Sum-rule bounds on the polarizability of nitrite

Nitrite, NO₂⁻, lies in the yz plane, with z pointing from N along the bisector of its two equal bonds. It has N–O = 1.26 Å and ∠ONO = 116°. Ĥ is the Coulomb Hamiltonian of 10 electrons (14 more are frozen) in 10 orbitals: 3b₂² 1b₁² 4b₂² 1a₂² 6a₁² of Hartree–Fock (RHF) in aug-cc-pVDZ, and the 5 virtual combinations spanning their coupled response to an electric field along y. Its rounded integrals define a finite-basis problem, not the continuum one. Energies are in Eh, with totals counted from E(RHF) = −204.120 Eh. The Fock levels are 3b₂ −0.430 (78% on O), 1b₁ −0.388 (58% on O), 4b₂ −0.213 (100% on O), 1a₂ −0.189 (100% on O), 6a₁ −0.161 (66% on O), v₁ 0.381, v₂ 0.470, v₃ 0.551, v₄ 0.674 and v₅ 0.713. Percentages are uncertified weights of orbitals on sets of like atoms and, below, of vectors in excitations i → a of the RHF determinant (only the largest are listed).

ψ is the lowest of 4936 ¹A₁ states (in C₂v). An excited state n, at ω above it, has strength s = |⟨n|Y|ψ⟩|², where Y sums the electrons' coordinates. Bound α_yy = 2Σs/ω in atomic units, from the sums m_k = Σsωᵏ, which are expectation values in ψ, and a sharp floor under ω. Bounds are rounded outwards. Widths are taken from the printed bounds; other table entries, intermediate steps and diagnostics use unrounded values.

Y takes ψ into 4836 excited ¹B₂ states, as 43% 1a₂ → v₁, 18% 4b₂ → v₂ and 17% 6a₁ → v₃. The lowest (87% 1a₂ → v₁) has ω ≥ Δ = 0.283. Both ψ and Δ come from an untimed diagonalization, and are then verified. The sums are m₀ = 6.77815, m₁ = 3.19771, m₂ = 1.85164 and m₃ = 1.38298. Putting every ω at Δ gives Unsöld's α_yy ≤ 2m₀/Δ = 13.556/0.283 ≈ 48.0. The mean is a₁ = m₁/m₀ = 0.47177, so by convexity α_yy ≥ 13.556/0.47177 ≈ 28.7. With the variance b₁² = m₂/m₀ − a₁² ≈ 0.05061, the worst case is a 2×2 matrix with elements a₁, b₁ and a* that has one level at Δ. That needs a* = 0.283 + 0.05061/(0.47177 − 0.283) ≈ 0.5511, so α_yy ≤ 13.556/(0.47177 − 0.05061/0.5511) ≈ 35.7. From m₃ the true element is a₂ ≈ 1.013, and 13.556/(0.47177 − 0.05061/1.013) ≈ 32.1 is a lower bound again. In general the sums through m_2k fix k Lanczos steps, and α_yy = 2m₀/(a₁ − b₁²/(a₂ − b₂²/…)). As the derivatives of 1/ω alternate in sign, this is too low when cut off after a_k (Gauss), and too high when closed by the a* that puts a pole at Δ (Radau):
k | a_k | b_k | a* | α_yy ≥ | ≤ | width/middle
1 | 0.4718 | 0.2250 | 0.5511 | 28.7 | 35.7 | 22%
2 | 1.013 | 0.5194 | 0.8669 | 32.1 | 34.0 | 5.7%
3 | 1.347 | 0.6181 | 1.078 | 33.10 | 33.60 | 1.5%
4 | 1.828 | 0.9022 | 1.369 | 33.34 | 33.51 | 0.51%
5 | 2.099 | 1.098 | 1.936 | 33.430 | 33.490 | 0.18%
6 | 2.654 | 1.149 | 2.120 | 33.466 | 33.485 | 0.057%
7 | 3.230 | 1.473 | 2.240 | 33.4770 | 33.4834 | 0.019%

The 7 steps take 160 ms. At k = 2, Gauss puts the rounded strengths 5.996 at 0.390 and 0.783 at 1.094, and Radau 2.998 at 0.283, 3.591 at 0.575 and 0.189 at 1.493. The uncertified spectrum's main lines are 2.26 at 0.283 (87% 1a₂ → v₁), 0.545 at 0.414 (82% 4b₂ → v₂) and 2.26 at 0.443 (83% 6a₁ → v₃). Radau's pole at Δ gives 62% of its bound, and the real level 48% of α_yy. The upper side has 25% of the unrounded slack. The oscillator strengths sum to 2m₁ = 6.40, against 10 active electrons.

For comparison, coupled Hartree–Fock with all electrons and all of aug-cc-pVDZ gives α_yy = 33.0 (uncertified). At a frequency ν < 0.283, 2/ω becomes 1/(ω − ν) + 1/(ω + ν). At k = 7, the ν² coefficient of α_yy lies in [274.9, 276.1], and α_yy(ν) in:
ν | k = 1 | k = 2 | k = 7
0.085 | [29.6, 38.6] | [33.6, 36.3] | [35.622, 35.641]
0.17 | [33.0, 52.0] | [39.3, 47.1] | [44.91, 45.08]
0.25 | [39.9, 136.6] | [53.5, 112.2] | [90.8, 97.2]